Bound states of a waveguide junction with four leads

· · ↑ · · · ·
· · A B C · ·
← D E F · · ·
· G · H I J ·
← K · L · M →

The lettered columns are 3, 3, 3, 3 and 1 wide, and the rows, from the top, 2, 3, 1 and 3 high. Each arrow continues its row or column to infinity. With hard walls, bound the eigenvalues λₙ of −∇² below the continuum.

Bounds are rounded outwards (lower ones down, upper ones up). Gaps and binding energies come from the printed numbers.

The leads are 3 wide, so the continuum's edge is π²/9 = 1.096623. Hersch's method gives each shared border its own number p, and adds p∫ψ² over that border to the energy on one side and −p∫ψ² on the other, which changes nothing in total. Each piece then separates into intervals with these Robin coefficients at their ends (∞ at walls), and λ₁ is at least the lowest piece's level. The table gives each interval's two coefficients and its ground state, with rounded constants and coordinates measured within the piece, and adds up the exact levels, each rounded down.

piece | x ends: ground state | y ends: ground state | level ≥
A | (∞, 0.3): sin(0.665x) | (−0.26, 0.78): sin(0.206(2−y) + 0.26) | 0.442 + 0.042 = 0.484
B | (−0.3, 1.4): sinh(0.160(3−x) + 0.11) | (−0.1, ∞): sin(0.716(2−y)) | −0.026 + 0.512 = 0.486
C | (−1.4, ∞): sinh(1.40(3−x)) | (∞, ∞): sin(πy/2) | −1.959 + 2.467 = 0.508
D | (0.78, −0.36): sinh(0.318x + 0.43) | (0.69, ∞): sin(0.768(3−y)) | −0.101 + 0.589 = 0.488
E | (0.36, −0.06): cos(0.245x − 0.97) | (∞, 0.26): sin(0.650y) | 0.059 + 0.422 = 0.481
F | (0.06, ∞): sin(0.559(3−x)) | (0.68, 0.1): sin(0.418y + 0.55) | 0.312 + 0.174 = 0.486
G | (∞, ∞): sin(πx/3) | (0.45, −0.69): cosh(0.772y + 0.67) | 1.096 − 0.597 = 0.499
H | (∞, 3.06): sin(0.947x) | (0.79, −0.68): sinh(0.642y + 1.1) | 0.897 − 0.413 = 0.484
I | (−3.06, 2.2): cosh(3.06(3−x) + 0.91) | (∞, ∞): sin(πy) | −9.364 + 9.869 = 0.505
J | (−2.2, ∞): sinh(2.14(1−x)) | (1.82, ∞): sin(2.25(1−y)) | −4.580 + 5.065 = 0.485
K | (0.78, ∞): sin(0.784(3−x)) | (∞, −0.45): sinh(0.354y) | 0.615 − 0.126 = 0.489
L | (∞, ∞): sin(πx/3) | (∞, −0.79): sinh(0.775y) | 1.096 − 0.601 = 0.495
M | (∞, 0.78): sin(1.95x) | (∞, −1.82): sinh(1.82y) | 3.806 − 3.313 = 0.493

The leads at A, D, K and M, with p = −0.78, have π²/9 − 0.78² ≥ 0.488. So λ₁ ≥ 0.481.

Cutting off a lead 1.5 widths down with a Robin wall of coefficient κ leaves a tail that costs at least its threshold minus κ². So λₙ is at least the smaller of that and the cut region's n-th level, which finite elements bound by Lehmann–Goerisch. The same functions, with tails that decay at the rate κ, give upper bounds. Binding is the edge minus the upper bound.

n | κ | lower | upper | binding/edge | gap/binding
1 | 0.7442 | 0.542564 | 0.542570 | 50.5% | 0.0011%
2 | 0.4868 | 0.859470 | 0.859494 | 21.6% | 0.010%
3 | 0.1507 | 1.07384 | 1.07389 | 2.07% | 0.22%

Neumann cuts 0.5 widths down the leads leave level 4 at or above 1.0968, so exactly three levels lie below the edge. The maps give the trial probabilities in percent (uncertified), with the sign of ψ, or ± where both signs matter.

n = 1, with 1% in the leads:
 · 18 12 <1  ·
 3 35 30  ·  ·
<1  ·  1 <1 <1
<1  · <1  · <1

n = 2, with 12% in the leads:
  ·  <1  −2  <1   ·
+49  ±6  −5   ·   ·
+12   ·  <1  <1  <1
+14   ·  <1   ·  <1

n = 3, with 35% in the leads:
  · −12  ±2  <1   ·
 −1  ±7 +21   ·   ·
 +1   ·  +6  <1  <1
+11   ·  +4   ·  <1